An acceptor in a cubic valence band without spin–orbit coupling

The Luttinger parameters are γ₁ = 1, γ₂ = 0.05 and γ₃ = 0.3. With spin-1 matrices J, in effective atomic units, H = 0.6p² − 0.15Σ_a p_a²J_a² − 0.9Σ_(a<b) p_ap_b(J_aJ_b + J_bJ_a) − 1/r. Enclose E, the lowest level with F_z = L_z + J_z ≡ 0 mod 4 and odd parity, in the 3D continuum.

Bounds, including intermediate ones, are rounded outwards (lower ones down, upper ones up); even an exact value may get a small safety margin. Gaps and percentages come from the printed numbers.

The bands' inverse masses are 0.9 and 1.2 along [001], and 0.4 and 2.2 along [111]. The kinetic energy is ½p·Gp for a 9×9 matrix G, whose symmetric choice has eigenvalues 0 (×3), 0.3 (×2), 1.8 (×3) and 3. The momenta commute, so 0.15iε_abc J_c can be added to G_ab for free, which makes them 0.15 (×5), 1.65 (×3) and 3.3.

The kinetic energy is at least 0.0745p², and the sector's lowest Coulomb level has n = 2, so E ≥ −1/(2·0.149·2²) ≥ −0.8390. From above, the trial function r e^(−λr) with nℓ, m, spin = 2p, 1, −1 has ⟨H⟩ = 0.51λ² − 0.5λ, and λ = 0.49 gives E ≤ −0.1225.

To prove E ≥ ε, show that H − ε has no negative eigenvalue. For a share t of the kinetic energy, write H − ε = [t(p² + λ²)/2 − 1/r] + W. The bracket is diagonal in the Sturmians, which are Coulomb functions with the common exponent λ and ⟨1/r⟩ = 1. Its entries are tλn − 1, with n = radial nodes + ℓ + 1, so only the first few are negative. W is a sum of squares ‖Xψ‖². Projecting each Xψ on a few Sturmians can only lower it, and leaves a finite matrix (Bazley–Fox).

Now every square is projected on n ≤ N + 1 and ℓ ≤ max ℓ + 1. The upper bound is Rayleigh–Ritz's on n ≤ N, with its own λ, and both are checked in interval arithmetic.
N | max ℓ | functions | λ | t | lower | upper | gap/binding | seconds, given λ
2 | 1 | 3 | 2.7 | 0.146 | −0.54 | −0.20 | 1.1 | 0.1
3 | 2 | 6 | 2.6 | 0.14 | −0.55 | −0.20 | 1.1 | 0.1
4 | 3 | 14 | 2.6 | 0.11 | −0.389 | −0.280 | 0.34 | 0.1
6 | 5 | 39 | 2 | 0.14 | −0.342 | −0.309 | 0.10 | 0.2
8 | 6 | 73 | 2 | 0.14 | −0.334 | −0.312 | 0.068 | 0.2
11 | 7 | 168 | 2.5 | 0.1 | −0.3265 | −0.3210 | 0.017 | 0.3
15 | 8 | 280 | 2 | 0.14 | −0.3259 | −0.3212 | 0.015 | 0.6
21 | 9 | 628 | 2 | 0.14 | −0.3244 | −0.3231 | 0.0040 | 2
λ and t are only roughly tuned in each row, so a row can do worse than an earlier bound. The binding energy obeys 0.3231 ≤ −E ≤ 0.3244, and relative gaps use its lower end. The earlier lower bound falls short of the best upper one by 160% (G's least eigenvalue).

At N = 15 and ε = −0.3259, W = ½p·(G − 0.14)p + 0.0459.

Keeping only the lowest angular momenta, at N = 15 and the same λ, with t searched afresh:
max ℓ | its weight in ψ at N = 21 (uncertified) | lower | upper
1 | 0.7629 | −0.69 | −0.20
3 | 0.1854 | −0.370 | −0.285
5 | 0.0430 | −0.334 | −0.312

The best Ritz function's moments (uncertified), with the first trial's in brackets, are ⟨1/r⟩ ≈ 0.646 (0.245), ⟨r⟩ ≈ 2.06 (5.10), ⟨p²⟩ ≈ 2.31 (0.240) and ⟨J_z²⟩ ≈ 0.432 (1.00).

Other levels, bounded the same way:
sector | level | lower | upper | level − E ≥ | ≤
F_z ≡ 1 mod 4, even | 1 | −0.8191 | −0.8162 | −0.4960 | −0.4918
F_z ≡ 0 mod 4, even | 1 | −0.8191 | −0.8162 | −0.4960 | −0.4918
F_z ≡ 1 mod 4, odd | 1 | −0.29551 | −0.29462 | 0.02759 | 0.02978

Varying a factor on γ₂ and γ₃:
factor | binding at least | at most
0.3 | 0.14379 | 0.14380
0.6 | 0.17640 | 0.17642
0.9 | 0.26003 | 0.26090
1 | 0.3231 | 0.3244